Ground state of a quantum tree with five Dirichlet ends

The wires are AB, CD, EG of length 2; EF, GH, AO, BO of length 3; AC, BE, FI, CO, FO, GO of length 6. On each, the Hamiltonian is −d²/dx². At an end marked O, ψ = 0. At the vertices A to I, ψ is continuous and its outgoing slopes add up to zero. Bound the lowest level λ₁.

Bounds are rounded outwards (lower ones down, upper ones up), and the tabulated energies are rounded up. Gaps come from the printed bounds.

The total length is 54, and cutting CD, FI or GH would isolate a part from O, so rearrangement onto an interval with one free end gives λ₁ ≥ π²/11664 ≥ 0.000846.

The torsion function w solves −w″ = 1. Its vertex values, named after the vertices, obey Σ(own − neighbour's)/ℓ = Σℓ/2, summed over a vertex's wires, of lengths ℓ:

6A − 3B − C = 33
−3A + 6B − E = 33
−A + 5C − 3D = 42
−C + D = 2
−B + 6E − 2F − 3G = 33
−2E + 4F − I = 45
−3E + 6G − 2H = 33
−2G + 2H = 9
−F + I = 18

So (A, B, C, D, E, F, G, H, I) = (1518, 1643, 2199, 2319, 3324, 3476, 3123, 3393, 4556)/60.

wire | ℓ | w, with x from the first end | maximum | ∫w | ∫w²
AB | 2 | 253/10 + 49x/24 − x²/2 | 27.38 at B | 1067/20 | 1424
AC | 6 | 253/10 + 587x/120 − x²/2 | 37.26 at x = 587/120 | 4077/20 | 7001
BE | 6 | 1643/60 + 2761x/360 − x²/2 | 277/5 at E | 5327/20 | 12227
CD | 2 | 733/20 + 2x − x²/2 | 773/20 at D | 2279/30 | 2886
EF | 3 | 277/5 + 211x/90 − x²/2 | 58.15 at x = 211/90 | 689/4 | 9892
EG | 2 | 277/5 − 27x/40 − x²/2 | 277/5 at E | 108.12 | 5847
FI | 6 | 869/15 + 6x − x²/2 | 1139/15 at I | 2098/5 | 29517
GH | 3 | 1041/20 + 3x − x²/2 | 1131/20 at H | 3303/20 | 9097
AO | 3 | 253/10 − 104x/15 − x²/2 | 253/10 at A | 201/5 | 699
BO | 3 | 1643/60 − 1373x/180 − x²/2 | 27.38 at B | 1733/40 | 813
CO | 6 | 733/20 − 373x/120 − x²/2 | 733/20 at C | 2559/20 | 3411
FO | 6 | 869/15 − 599x/90 − x²/2 | 869/15 at F | 959/5 | 7820
GO | 6 | 1041/20 − 227x/40 − x²/2 | 1041/20 at G | 3483/20 | 6420

For a positive function, the least value of −w″/w is a lower bound (Barta), so λ₁ ≥ 1/max w ≥ 0.01316. As a trial state, w gives λ₁ ≤ ∫w/∫w² ≈ 2042.1/97054, at most 0.02105.

A bound on λ₂ comes from the trace of the Green function. Between vertices it is the inverse R of the conductance matrix, and 210R has the lower triangle

A: 324
B: 174 319
C: 162 87 711
D: 162 87 711 1131
E: 72 132 36 36 576
F: 48 88 24 24 384 676
G: 54 99 27 27 432 288 639
H: 54 99 27 27 432 288 639 1269
I: 48 88 24 24 384 676 288 288 1936

Setting ψ = 0 at all vertices lowers no level, and reduces Σ1/λₙ by T = Σℓ(Rᵤᵤ + Rᵤᵥ + Rᵥᵥ)/3 = (1634 + 7182 + 6162 + 5106 + 4908 + 3294 + 19728 + 7641 + 972 + 957 + 4266 + 4056 + 3834)/630 = 6974/63. It leaves the lowest levels π²/36 and π²/36. So 1/λ₁ ≤ T + 36/π², or λ₁ ≥ 0.008745, and 1/λ₂ ≤ T + 72/π² − 1/0.02105, or λ₂ ≥ 0.0141. That fails to clear 0.02105.

Grounding one more vertex (ψ = 0 there) gives a lowest level of at most λ₂. The new torsion function peaks at 1949/27 for A, 1983/29 for B, 74.70 for C, 75.11 for D, 39 for E, 36.59 for F, 52.47 for G, 63.10 for H and 45.25 for I. With F grounded it has A = 7161/338, B = 13413/676, C = 23385/676, D = 24737/676, E = 3801/169, G = 18501/676, H = 21543/676, I = 18 and peaks at D, so Barta gives λ₂ ≥ 0.0273.

The energy of w is 2042.1/97054 ≈ 0.02104, and its variance is 54/97054 − 0.02104² ≈ 0.0001137. Temple's bound is 0.02104 − 0.0001137/(0.0273 − 0.02104), so λ₁ ≥ 0.00287, no better than Barta's 0.01316. Each further step solves −v″ = w and replaces w by v. The table gives its energy and variance, and Temple's bound both with λ₂ ≥ 0.0273 and with λ₂ ≥ 0.0381, which an exact count of levels proves.

step | upper | variance | lower, with 0.0273 | with 0.0381 | smaller gap/upper | time so far
1 | 0.021041 | 0.0001137 | 0.00287 | 0.01437 | 32% | <1 ms
2 | 0.01952 | 9.20×10⁻⁶ | 0.01833 | 0.01902 | 2.6% | 2 ms
3 | 0.019168 | 2.25×10⁻⁶ | 0.01889 | 0.01904 | 0.67% | 4 ms
4 | 0.019080 | 5.6×10⁻⁷ | 0.019011 | 0.019050 | 0.16% | 6 ms

With the bound on λ₂ at 2.00 times the last energy, this converges slowly. On a wire of length ℓ, a solution of energy k² is fixed by its end values, which allows an exact count. The number of levels below k² is Σ⌊kℓ/π⌋ plus the number of negative Gaussian pivots of the vertex matrix with diagonal Σ cot kℓ and off-diagonals −1/sin kℓ.

Here every kℓ is below π, so only the pivots count.

k | pivots, A to I | count
0.138 | 6.72, 4.72, 4.98, 0.825, 6.30, 3.13, 3.92, 0.698, 0.00047 | 0
0.1381 | 6.72, 4.72, 4.97, 0.824, 6.29, 3.13, 3.91, 0.696, −0.0016 | 1

The count alone gives 0.019044 ≤ λ₁ ≤ 0.019072. The iteration's best lower bound is sharper, so in all 0.019050 ≤ λ₁ ≤ 0.019072.